Effective mass along ∇x from the ground state's density, in a square lattice with plane group p4mm

In the infinite continuum, H = −∇² + (∇²√ρ)/√ρ has ground state √ρ, where

ρ = 1 − 0.3 C₁
C₁ = cos 2x cos y + cos x cos 2y

For small k along ∇x the lowest band is φ|k|². Bound φ = m/m*, which is also a mean-field condensate's superfluid fraction at this density.

Bounds are rounded outwards (lower ones down, upper ones up). Percentages come from the printed numbers.

For periodic u, the state √ρ exp(iκ(x + u)) has energy κ²J, where J = ⟨ρ|∇(x + u)|²⟩ is a mean over the cell. The best u is exact to order κ², so φ = min J. Term by term, 0.4 ≤ ρ ≤ 1.6, so φ ≥ 0.4. By Cauchy–Schwarz, any conserved current also gives a lower bound. A uniform one gives φ ≥ 1/⟨1/ρ⟩ ≥ 0.95, and straight streamlines (Leggett) the mean of each line's harmonic mean, φ ≥ 0.95. At fixed x, ρ averages to 1, so no u(x) improves on φ ≤ 1.

Any u has a residual r = ∇·ρ∇(x + u), and correcting it would lower J by exactly ⟨r (−∇·ρ∇)⁻¹ r⟩. Replacing ρ there by its extremes puts the minimum between J − R/0.4 and J − R/1.6, where R = ⟨r (−∇²)⁻¹ r⟩. These ten waves are needed, with −∇²f = tf:

wave | t | mean square
f₁ = sin 2x cos y | 5 | 1/4
f₂ = sin x cos 2y | 5 | 1/4
f₃ = sin x cos y | 2 | 1/4
f₄ = sin 2x | 4 | 1/2
f₅ = sin 3x cos y | 10 | 1/4
f₆ = sin x cos 3y | 10 | 1/4
f₇ = sin 4x | 16 | 1/2
f₈ = sin 3x cos 3y | 18 | 1/4
f₉ = sin 4x cos 2y | 20 | 1/4
f₁₀ = sin 2x cos 4y | 20 | 1/4

∇x·∇C₁ = −2 f₁ − f₂. So u = 0 has r = 0.6 f₁ + 0.3 f₂ and R = 0.6²×(1/4)/5 + 0.3²×(1/4)/5 ≈ 0.02250, giving 0.943 ≤ φ ≤ 0.986, which gains nothing from below. Next vary u in f₁ and f₂.

−∇·(C₁∇f₁) = (1/4) f₃ + (5/4) f₅ + (5/4) f₆ + 2 f₇ + (9/4) f₈ + (5/2) f₉
−∇·(C₁∇f₂) = −(1/4) f₃ + (1/2) f₄ + (5/4) f₅ − (5/4) f₆ + (9/4) f₈ + (5/2) f₁₀

With coefficients c₁ and c₂, J = 1 − 0.3 c₁ − 0.15 c₂ + 1.25 c₁² + 1.25 c₂². Near its minimum, u = 0.12 f₁ + 0.06 f₂ has J ≈ 0.97750 and
r = 0.0045 f₃ + 0.009 f₄ + 0.0675 f₅ + 0.0225 f₆ + 0.072 f₇ + 0.1215 f₈ + 0.09 f₉ + 0.045 f₁₀.
Then R ≈ 0.000633 (its largest parts being 32% from f₈, 26% from f₇ and 18% from f₅), so 0.9759 ≤ φ ≤ 0.9772. The best u has the symmetry of ∇x·∇ρ, and all such waves up to a cutoff give:

symmetrized waves in u | J ≤ | φ ≥ | φ ≤ | width/(1 − φ) | time
5 with t ≤ 5 | 0.9775 | 0.9759 | 0.9771 | 5.2% | 0.8 ms
11 with t ≤ 13 | 0.97736 | 0.97609 | 0.97705 | 4.1% | 2 ms
25 with t ≤ 32 | 0.976815 | 0.976780 | 0.976806 | 0.11% | 5 ms
56 with t ≤ 72 | 0.97679801 | 0.97679745 | 0.97679787 | 0.0018% | 2 ms

So 1.02375325 ≤ m*/m ≤ 1.02375370. Second order in ρ − 1 gives 1 − 0.02250, which is provably too high, by about 3.0% of 1 − φ.

Changing the modulation gives:

ρ | second order | certified φ
1 − 0.15 C₁ | 0.9944 | [0.9943, 0.9944]